Bounds from concavity in the t–J–V model on the stub chain at n = 1/3

Spin-½ electrons move on an infinite one-dimensional lattice with sites A, B and C in each cell, and the operators c are projected so that no site is doubly occupied. Each cell's bonds, with the far end's cell offset in brackets, are of two types:
  α (backbone): A–B, B–A(1), with t = 1, V = 2, J = 0.4
  β (stubs): A–C, with t = 0.7, V = 1.4, J = 0.2
Coordination numbers are 3 for A, 2 for B, and 1 for C.

  H = Σ_bonds [−t T_ij + V n_i n_j + J(S_i·S_j − (1/4) n_i n_j)],

with T_ij = Σ_σ (c†_iσ c_jσ + h.c.), n_i = n_i↑ + n_i↓ and S_i the spin at i. There are n = 1/3 electrons per site, or 1 per cell, and e is the ground-state energy per site. Let x = 0.7 be the hopping on the β bonds. What do energy bounds at other values of x prove about w = ⟨∂H/∂x⟩ per site, in any ground state at x = 0.7?

Bounds on e and w are rounded outwards (lower ones down, upper ones up). Gaps come from the printed numbers.

Here w = −(1/3)⟨T_ij on β bonds⟩, averaged over equivalent terms. The ground state at x = 0.7 is a trial state at any other x, so e(x) ≤ e(0.7) + (x − 0.7)w. A lower bound at a larger x therefore limits w from below, and one at a smaller x from above.

Lower bounds come from Anderson's argument. In a symmetry-averaged state equivalent terms have equal means, so one cell of H − μ Σ n_i has the same mean as any cluster operator h with the same total coefficient for each type of term. That mean is at least the lowest level of h over all particle numbers. The coefficients are optimized on the sites A0 B0 A1 B1 C1, and then on B0 A1 B1 C1 A2 B2 C2 A3 B3 C3, there with T_ij and S_i·S_j allowed on further pairs, in 7 s a point. Sites are named by position, so B1 is site B of cell 1. Upper bounds are from matrix-product states of bond dimension up to 56. The gap between the two is given relative to the energy that the upper bound gains over uncorrelated sites, filled at random.

At x = 0.7, with sites numbered from 1 as listed, the coefficients on five sites, at μ = 0, round to
  h = −0.44 T_12 − 1.28 T_23 − 0.28 T_34 − 0.7 T_35 + 0.36 S_1·S_2 + 0.63 S_2·S_3 − 0.19 S_3·S_4 + 0.2 S_3·S_5 + 1.14 n_1 n_2 + 0.79 n_2 n_3 + 1.87 n_3 n_4 + 1.35 n_3 n_5 + 0.05 n_1 − 0.05 n_3 + 0.56 n_2 − 0.56 n_4.
With 0, 1, 2, … electrons the lowest levels are about 0.00, −1.395, −1.396, −1.22, 0.09, 4.54. The proved minimum gives e ≥ −1.3957/3 ≥ −0.4653. A separate certificate, not shown, has less rounded coefficients, and its own minimum over all particle numbers gives −0.4652.

At x = 1.4, the coefficients on five sites, at μ = −0.36, round to
  h = −0.55 T_12 − 1.12 T_23 − 0.33 T_34 − 1.4 T_35 + 0.51 S_1·S_2 + 0.33 S_2·S_3 − 0.04 S_3·S_4 + 0.2 S_3·S_5 + 0.94 n_1 n_2 + 1.18 n_2 n_3 + 1.68 n_3 n_4 + 1.35 n_3 n_5 + 0.16 n_1 + 0.2 n_3 + 0.88 n_2 − 0.52 n_4 + 0.36 n_5.
The levels are about 0.00, −1.518, −1.520, −1.29, 0.42, 5.66. The proved minimum gives e ≥ [−1.5196 − 0.36]/3 ≥ −0.6266. A separate certificate with less rounded coefficients gives −0.6264.

The table's other lower bounds, including all those on 10 sites, come from separate certificates that are not shown. Unless stated otherwise, what follows uses the better lower bound in each row.
x | lower bound, 5 sites | lower bound, 10 sites | upper bound | uncorrelated sites | gap
0 | −0.3665 | −0.3399 | – | – | –
0.175 | −0.3806 | −0.3496 | – | – | –
0.35 | −0.4040 | −0.3713 | −0.3610 | 0.1907 | 1.9%
0.525 | −0.4327 | −0.4009 | – | – | –
0.7 | −0.4652 | −0.4358 | −0.4300 | 0.1907 | 0.93%
1.05 | −0.5404 | −0.5171 | – | – | –
1.4 | −0.6264 | −0.6089 | −0.6071 | 0.1907 | 0.23%
2.1 | −0.8195 | −0.8097 | – | – | –
2.8 | −1.0285 | −1.0226 | – | – | –

The chords from x = 0.7 are:
  to 0: w ≤ (−0.4300 + 0.3399)/0.7 ≤ −0.128
  to 0.175: w ≤ (−0.4300 + 0.3496)/0.525 ≤ −0.153
  to 0.35: w ≤ (−0.4300 + 0.3713)/0.35 ≤ −0.167
  to 0.525: w ≤ (−0.4300 + 0.4009)/0.175 ≤ −0.166
  to 1.05: w ≥ (−0.5171 + 0.4300)/0.35 ≥ −0.249
  to 1.4: w ≥ (−0.6089 + 0.4300)/0.7 ≥ −0.256
  to 2.1: w ≥ (−0.8097 + 0.4300)/1.4 ≥ −0.272
  to 2.8: w ≥ (−1.0226 + 0.4300)/2.1 ≥ −0.283
So −0.249 ≤ w ≤ −0.167, from x = 1.05 and 0.35. The trial state has −0.222 (uncertified). With five sites the range is −0.279 to −0.094. The short chord to 0.525 is not the best, and over so small a step the gap 0.0058 amounts to 0.033 in w.

At x = 0.35 the best chords go to 0.7 and 0.175: w ≥ (−0.4358 + 0.3610)/0.35 ≥ −0.214 and w ≤ (−0.3610 + 0.3496)/0.175 ≤ −0.065, against −0.167 in the trial state.
At x = 1.4 the best chords go to 2.1 and 1.05: w ≥ (−0.8097 + 0.6071)/0.7 ≥ −0.290 and w ≤ (−0.6071 + 0.5171)/0.35 ≤ −0.257, against −0.275 in the trial state.
Thus w falls by at least 0.043 from x = 0.35 to 1.4. Concavity also fills in the table: e(0.875) is at least the average of −0.4358 and −0.5171, so at least −0.4765, and at most −0.4300 + 0.175 × (−0.167) ≤ −0.4592.